NH₃⁹⁺ as a long rectangle: a two-sided bound from Temple's inequality, with the next level bounded by Sturmians

An electron moves around these fixed nuclei, with positions (x, y, z) in bohr:
  1: charge 7 at (0.004, 0.002, 0)
  2: charge 1 at (0.004, −0.318, 0)
  3: charge 1 at (−0.636, 0.002, 0)
  4: charge 1 at (−0.636, −0.318, 0)
E is the ground-state energy. In atomic units, without the constant repulsion between the nuclei, H = −∇²/2 + V, where V is the sum over the nuclei of −(charge)/(distance from the nucleus). Write Δ for ∇².
A variational calculation with many Gaussians gives E ≈ −30.553 (computed). It guides the search, but the proof does not rely on it. The task is to bound E from both sides, without a basis set. Proved bounds are rounded outwards at each step, and the window comes from the printed bounds.

Let E₁ be the next level among states that are even in z, as the lowest one is. On these states (H − E)(H − E₁) ≥ 0, as no level lies between. For a trial state with mean ⟨H⟩ < E₁ and variance σ² = ⟨H²⟩ − ⟨H⟩², that gives
  ⟨H⟩ − σ²/(E₁ − ⟨H⟩) ≤ E ≤ ⟨H⟩ (Temple's inequality).
E₁ may be replaced by a proved lower bound that is still above ⟨H⟩, but not by a variational estimate, which is too high. So first bound E₁ from below.

Let T = (k² − ∇²)/2. By the Birman–Schwinger principle, H has as many levels below −k²/2 as −kT⁻¹V has eigenvalues above k. For one nucleus of charge Z, that operator's eigenvalues are Z/n, and its eigenfunctions are the Sturmians of shell n, which are hydrogen-like orbitals that all have the exponent k. Keep the shells n ≤ N on each nucleus, and raise its other eigenvalues to Z/(N + 1). In the inner product ⟨f|T|g⟩, that gives
  −kT⁻¹V ≤ C + F,
where the number C is the sum of Z/(N + 1) over the nuclei, and F is the sum of Z(1/n − 1/(N + 1)) times the projection on each shell that is kept. F has finite rank, so its eigenvalues are those of a small matrix of the Sturmians' overlaps. These are polynomials times exponentials, such as (1 + kR) exp(−kR) for two 1s Sturmians a distance R apart. If C plus F's second largest eigenvalue on these states is at most k, then E₁ ≥ −k²/2. Here are the smallest such k, rounded up, as shells are added:
  N | size of the matrix | C | k | F's two largest eigenvalues | −k²/2, rounded down
  1 | 4 | 5.000 | 5.72 | 3.630, 0.717 | −16.4
  2 | 16 | 3.333 | 5.11 | 5.040, 1.774 | −13.1
One more step, not shown, raises the bound by less than 5% of its distance from the computed E, so it is not kept. At k = 5.11, the condition was verified in interval arithmetic, which proves E₁ ≥ −13.1.

Terms that are alike share a coefficient, and are written as sums:
  Σ is over all the nuclei
  Σ_A is over nucleus 1
  Σ_B is over nucleus 2
  Σ_C is over nucleus 3
  Σ_D is over nucleus 4
  Σ_K is over the pair (1, 2), 0.32 apart
  Σ_L is over the pair (3, 4), 0.32 apart
  Σ_M is over the pair (1, 3), 0.64 apart
  Σ_O is over the pair (1, 4), 0.72 apart
  Σ_P is over the pair (2, 3), 0.72 apart
Inside a sum, a is the electron's distance from the first nucleus and b from the second. So |∇a| = 1 and Δa = 2/a, and c = ∇a·∇b is the cosine of the angle between the directions to the two nuclei. Also r² = x² + y² + z².

Now take ψ = P, with P a combination of Slater-like functions, so that Hψ = VP − ΔP/2. The variance is the mean square of Hψ/ψ − ⟨H⟩, the deviation of the local energy. The tables of regions show where that is large, but do not steer the search. Each round scans a fixed list of functions, with exponents and constants sized from the variational calculation, skipping any that are nearly combinations of those in use. Of the candidates that do not raise ⟨H⟩ too far, it keeps the one that gives the least σ². The others shown are sampled afterwards, favouring a low σ² or ⟨H⟩ but leaving out near-ties with the one kept. These rounds are only computed, and the last state is then treated rigorously.

Using the computed E, draw an exponent at random near 0.9√(−2E), and round it. Start with equal orbitals on all the nuclei, P = Σ(exp(−7.4a)).
Then ⟨H⟩ ≈ −14.11 and σ² ≈ 1200. Temple's correction is about 1200/1.0 ≈ 1200.

Round 1. The variance comes from these regions:
  region | probability | share of σ² | mean deviation there
  within 0.1 of nucleus 1 | 4% | 3% | −27
  within 0.1 of nucleus 2 | 4% | 25% | 60
  within 0.1 of nucleus 3 | 4% | 28% | 60
  within 0.1 of nucleus 4 | 4% | 29% | 70
  in between | 66% | 12% | −5
  over 0.3 from every nucleus | 18% | 3% | −14
Some of the candidates have these Laplacians:
  f = Σ_M(exp(−10a − 10b)), Δf = Σ_M((−20/a − 20/b + 200 + 200c) exp(−10a − 10b)).
  f = Σ_K((a + b) exp(−3.7a − 3.7b)), Δf = Σ_K((2/a − 7.4(a + b)/a + 2/b − 7.4(a + b)/b − 14.8(1 + c) + 27.38(1 + c)(a + b)) exp(−3.7a − 3.7b)).
  f = Σ_M(exp(−5.92a − 1.48b)), Δf = Σ_M((−11.84/a − 2.96/b + 2.1904(17 + 8c)) exp(−5.92a − 1.48b)).
  f = Σ_K(exp(−7.4a)/(0.5 + b)), Δf = Σ_K((−14.8/(a(0.5 + b)) + 54.76/(0.5 + b) − 2/(b(0.5 + b)²) + 14.8c/(0.5 + b)² + 2/(0.5 + b)³) exp(−7.4a)).
  f = Σ_M(exp(−7.4a)/(0.2 + b)), Δf = Σ_M((−14.8/(a(0.2 + b)) + 54.76/(0.2 + b) − 2/(b(0.2 + b)²) + 14.8c/(0.2 + b)² + 2/(0.2 + b)³) exp(−7.4a)).
  f = Σ_B(exp(−10a)), Δf = Σ_B((100 − 20/a) exp(−10a)).
With the coefficients that minimize σ² for each of the 90 candidates, the results include:
  function | its coefficient | ⟨H⟩ | σ²
  Σ_M(exp(−10a − 10b)) | no gain (meaning under about 1%)
  Σ_K((a + b) exp(−3.7a − 3.7b)) | 55 | −23.22 | 242
  Σ_M(exp(−5.92a − 1.48b)) | 120 | −29.13 | 64.8
  Σ_K(exp(−7.4a)/(0.5 + b)) | 200 | −29.95 | 41.8
  Σ_M(exp(−7.4a)/(0.2 + b)) | 75 | −29.84 | 38.3
  Σ_B(exp(−10a)) | −0.62 | −14.28 | 999
Keep Σ_M(exp(−7.4a)/(0.2 + b)). Rounded, P = Σ(exp(−7.4a)) + 80 Σ_M(exp(−7.4a)/(0.2 + b)).
Then ⟨H⟩ ≈ −29.8 and σ² ≈ 38. Temple's correction is about 38/17 ≈ 2.2.

Round 2. The variance comes from these regions:
  region | probability | share of σ² | mean deviation there
  within 0.1 of nucleus 1 | 18% | 29% | 4
  within 0.1 of nucleus 2 | 1% | 2% | −11
  within 0.1 of nucleus 3 | under 0.5% | 7% | 44
  over 0.3 from every nucleus | 14% | 9% | −1.5
  elsewhere | 67% | 53% | −1
Some of the candidates have these Laplacians:
  f = Σ_P((a + b) exp(−3.7a − 3.7b)), Δf = Σ_P((2/a − 7.4(a + b)/a + 2/b − 7.4(a + b)/b − 14.8(1 + c) + 27.38(1 + c)(a + b)) exp(−3.7a − 3.7b)).
  f = Σ_M(b exp(−7.4a)), Δf = Σ_M((2/b − 14.8b/a + 54.76b − 14.8c) exp(−7.4a)).
  f = Σ_M(a² exp(−7.4b)), Δf = Σ_M((6 − 14.8a²/b + 54.76a² − 29.6ac) exp(−7.4b)).
  f = Σ_L((b² − a²) exp(−20b)), Δf = Σ_L((40a²/b − 120b − 400a² + 80ac + 400b²) exp(−20b)).
  f = Σ_C(a exp(−20a)), Δf = Σ_C((2/a − 80 + 400a) exp(−20a)).
  f = Σ_O(b exp(−7.4a)), Δf = Σ_O((2/b − 14.8b/a + 54.76b − 14.8c) exp(−7.4a)).
With the coefficients that minimize σ² for each of the 89 candidates, the results include:
  function | its coefficient | ⟨H⟩ | σ²
  Σ_P((a + b) exp(−3.7a − 3.7b)) | −2000 | −29.68 | 33.3
  Σ_M(b exp(−7.4a)) | 93 | −30.43 | 10.7
  Σ_M(a² exp(−7.4b)) | −3.2 | −29.88 | 36.5
  Σ_L((b² − a²) exp(−20b)) | no gain
  Σ_C(a exp(−20a)) | no gain
  Σ_O(b exp(−7.4a)) | 77 | −30.33 | 14.6
Keep Σ_M(b exp(−7.4a)). Rounded, P = Σ(exp(−7.4a)) + 60 Σ_M(exp(−7.4a)/(0.2 + b)) + 90 Σ_M(b exp(−7.4a)).
Then ⟨H⟩ ≈ −30.43 and σ² ≈ 11. Temple's correction is about 11/17 ≈ 0.65.

Round 3. The variance comes from these regions:
  region | probability | share of σ² | mean deviation there
  within 0.1 of nucleus 1 | 18% | 57% | 3
  within 0.1 of nucleus 2 | 1% | 6% | −10
  within 0.1 of nucleus 3 | under 0.5% | 8% | 40
  within 0.1 of nucleus 4 | under 0.5% | 1% | 26
  in between | 66% | 24% | −0.8
  over 0.3 from every nucleus | 15% | 4% | within ±0.05
Some of the candidates have these Laplacians:
  f = Σ_B(exp(−7.4a)/(0.2 + a)), Δf = Σ_B((−14.8/(a(0.2 + a)) + 54.76/(0.2 + a) − 2/(a(0.2 + a)²) + 14.8/(0.2 + a)² + 2/(0.2 + a)³) exp(−7.4a)).
  f = Σ_D(a² exp(−20a)), Δf = Σ_D((6 − 120a + 400a²) exp(−20a)).
  f = Σ_K(exp(−3.7a − 3.7b)), Δf = Σ_K((−7.4/a − 7.4/b + 27.38(1 + c)) exp(−3.7a − 3.7b)).
With the coefficients that minimize σ² for each of the 88 candidates, the results include:
  function | its coefficient | ⟨H⟩ | σ²
  Σ_M(exp(−5.92a − 1.48b)) | 100 | −30.458 | 3.91
  Σ_B(exp(−7.4a)/(0.2 + a)) | 1.5 | −30.443 | 10.0
  Σ_D(a² exp(−20a)) | no gain
  Σ_K(exp(−3.7a − 3.7b)) | −35 | −30.524 | 2.31
Keep Σ_K(exp(−3.7a − 3.7b)). Rounded, P = Σ(exp(−7.4a)) − 80 Σ_M(exp(−7.4a)/(0.2 + b)) − 100 Σ_M(b exp(−7.4a)) − 35 Σ_K(exp(−3.7a − 3.7b)).
Then ⟨H⟩ ≈ −30.53 and σ² ≈ 2.3. Temple's correction is about 2.3/17 ≈ 0.14.

Round 4. The variance comes from these regions:
  region | probability | share of σ² | mean deviation there
  within 0.1 of nucleus 1 | 17% | 32% | 0.7
  within 0.1 of nucleus 2 | 1% | 12% | 5
  within 0.1 of nucleus 3 | under 0.5% | 4% | 13
  within 0.1 of nucleus 4 | under 0.5% | 7% | −80
  in between | 67% | 32% | −0.2
  over 0.3 from every nucleus | 15% | 13% | 0.1
Some of the candidates have these Laplacians:
  f = Σ_P(exp(−5a − 5b)), Δf = Σ_P((−10/a − 10/b + 50 + 50c) exp(−5a − 5b)).
  f = Σ_A(a exp(−10a)), Δf = Σ_A((2/a − 40 + 100a) exp(−10a)).
  f = z² exp(−7.4√(0.1 + r²))/(0.1 + r²), Δf = (2/(0.1 + r²) − 51.8z²/((0.1 + r²)√(0.1 + r²)) − 14z²/(0.1 + r²)² + 54.76r²z²/(0.1 + r²)² + 37r²z²/((0.1 + r²)²√(0.1 + r²)) + 8r²z²/(0.1 + r²)³) exp(−7.4√(0.1 + r²)).
  f = Σ_O((a² − b²) exp(−10a)), Δf = Σ_O((−60a + 20b²/a + 100a² − 100b² + 40bc) exp(−10a)).
  f = Σ_O(b² exp(−7.4a)), Δf = Σ_O((6 − 14.8b²/a + 54.76b² − 29.6bc) exp(−7.4a)).
  f = Σ_M((a² − b²) exp(−20a)), Δf = Σ_M((−120a + 40b²/a + 400a² − 400b² + 80bc) exp(−20a)).
With the coefficients that minimize σ² for each of the 87 candidates, the results include:
  function | its coefficient | ⟨H⟩ | σ²
  Σ_P(exp(−5a − 5b)) | 19 | −30.522 | 2.28
  Σ_M(exp(−10a − 10b)) | 3300 | −30.538 | 1.55
  Σ_A(a exp(−10a)) | −71 | −30.530 | 1.14
  z² exp(−7.4√(0.1 + r²))/(0.1 + r²) | −36 | −30.527 | 2.13
  Σ_O((a² − b²) exp(−10a)) | −51 | −30.524 | 1.32
  Σ_O(b² exp(−7.4a)) | 11 | −30.525 | 2.29
  Σ_M((a² − b²) exp(−20a)) | −12 | −30.528 | 1.33
Keep Σ_A(a exp(−10a)). Rounded, P = Σ(exp(−7.4a)) − 140 Σ_M(exp(−7.4a)/(0.2 + b)) − 180 Σ_M(b exp(−7.4a)) − 45 Σ_K(exp(−3.7a − 3.7b)) − 70 Σ_A(a exp(−10a)).
Then ⟨H⟩ ≈ −30.531 and σ² ≈ 1.1. Temple's correction is about 1.1/17 ≈ 0.065.

Round 5. The variance comes from these regions:
  region | probability | share of σ² | mean deviation there
  within 0.1 of nucleus 1 | 17% | 1% | 0.09
  within 0.1 of nucleus 2 | 1% | 2% | 1.1
  within 0.1 of nucleus 3 | under 0.5% | 12% | 19
  within 0.1 of nucleus 4 | under 0.5% | 6% | −50
  in between | 67% | 51% | −0.1
  over 0.3 from every nucleus | 15% | 28% | 0.1
Some of the candidates have these Laplacians:
  f = Σ_C(exp(−10a)), Δf = Σ_C((100 − 20/a) exp(−10a)).
  f = x exp(−10√(0.03 + r²)), Δf = (100r²x/(0.03 + r²) + 10r²x/((0.03 + r²)√(0.03 + r²)) − 50x/√(0.03 + r²)) exp(−10√(0.03 + r²)).
  f = Σ_A(a exp(−20a)), Δf = Σ_A((2/a − 80 + 400a) exp(−20a)).
  f = Σ_O((a² − b²) exp(−20a)), Δf = Σ_O((−120a + 40b²/a + 400a² − 400b² + 80bc) exp(−20a)).
  f = Σ_D(exp(−7.4a)), Δf = Σ_D((54.76 − 14.8/a) exp(−7.4a)).
With the coefficients that minimize σ² for each of the 86 candidates, the results include:
  function | its coefficient | ⟨H⟩ | σ²
  Σ_C(exp(−10a)) | −43 | −30.532 | 1.00
  Σ_M(exp(−10a − 10b)) | −12000 | −30.543 | 0.413
  x exp(−10√(0.03 + r²)) | 420 | −30.535 | 0.849
  Σ_A(a exp(−20a)) | no gain
  Σ_O((a² − b²) exp(−20a)) | 5.6 | −30.531 | 1.13
  Σ_D(exp(−7.4a)) | −1.3 | −30.533 | 0.949
Keep Σ_M(exp(−10a − 10b)). Rounded, P = Σ(exp(−7.4a)) + 960 Σ_M(exp(−7.4a)/(0.2 + b)) + 1000 Σ_M(b exp(−7.4a)) + 260 Σ_K(exp(−3.7a − 3.7b)) + 400 Σ_A(a exp(−10a)) − 12000 Σ_M(exp(−10a − 10b)).
Then ⟨H⟩ ≈ −30.543 and σ² ≈ 0.43. Temple's correction is about 0.43/17 ≈ 0.025.

Round 6. The variance comes from these regions:
  region | probability | share of σ² | mean deviation there
  within 0.1 of nucleus 1 | 17% | 8% | 0.36
  within 0.1 of nucleus 2 | 1% | 10% | 1.5
  within 0.1 of nucleus 3 | under 0.5% | 3% | −5
  within 0.1 of nucleus 4 | under 0.5% | 1% | −11
  in between | 67% | 43% | −0.1
  over 0.3 from every nucleus | 15% | 35% | within ±0.05
Some of the candidates have these Laplacians:
  f = Σ_A(a³ exp(−7.4a)), Δf = Σ_A((12a − 59.2a² + 54.76a³) exp(−7.4a)).
  f = Σ_K(exp(−3.7a − 7.4b)), Δf = Σ_K((−7.4/a − 14.8/b + 13.69(5 + 4c)) exp(−3.7a − 7.4b)).
  f = Σ_D(a² exp(−10a)), Δf = Σ_D((6 − 60a + 100a²) exp(−10a)).
With the coefficients that minimize σ² for each of the 85 candidates, the results include:
  function | its coefficient | ⟨H⟩ | σ²
  Σ_A(a³ exp(−7.4a)) | no gain
  Σ_K(exp(−3.7a − 7.4b)) | −24 | −30.5460 | 0.295
  Σ_K((a + b) exp(−3.7a − 3.7b)) | 53 | −30.5441 | 0.384
  Σ_P((a + b) exp(−3.7a − 3.7b)) | −150 | −30.5468 | 0.337
  Σ_D(a² exp(−10a)) | 150 | −30.5440 | 0.406
Keep Σ_K(exp(−3.7a − 7.4b)). Rounded, P = Σ(exp(−7.4a)) + 260 Σ_M(exp(−7.4a)/(0.2 + b)) + 270 Σ_M(b exp(−7.4a)) + 97 Σ_K(exp(−3.7a − 3.7b)) + 90 Σ_A(a exp(−10a)) − 3500 Σ_M(exp(−10a − 10b)) − 24 Σ_K(exp(−3.7a − 7.4b)).
Then ⟨H⟩ ≈ −30.546 and σ² ≈ 0.30. Temple's correction is about 0.30/17 ≈ 0.018.
One more round still finds a gain, but only six rounds were planned, so stop here.

For the last state kept, integration with interval arithmetic on boxes, with separate bounds at the nuclei and far away, gives −30.5472 ≤ ⟨H⟩ ≤ −30.5443 and σ² ≤ 0.299. Temple's correction is at most 0.299/17.4 ≤ 0.0172, which proves −30.5644 ≤ E ≤ −30.5443, a window of 0.020.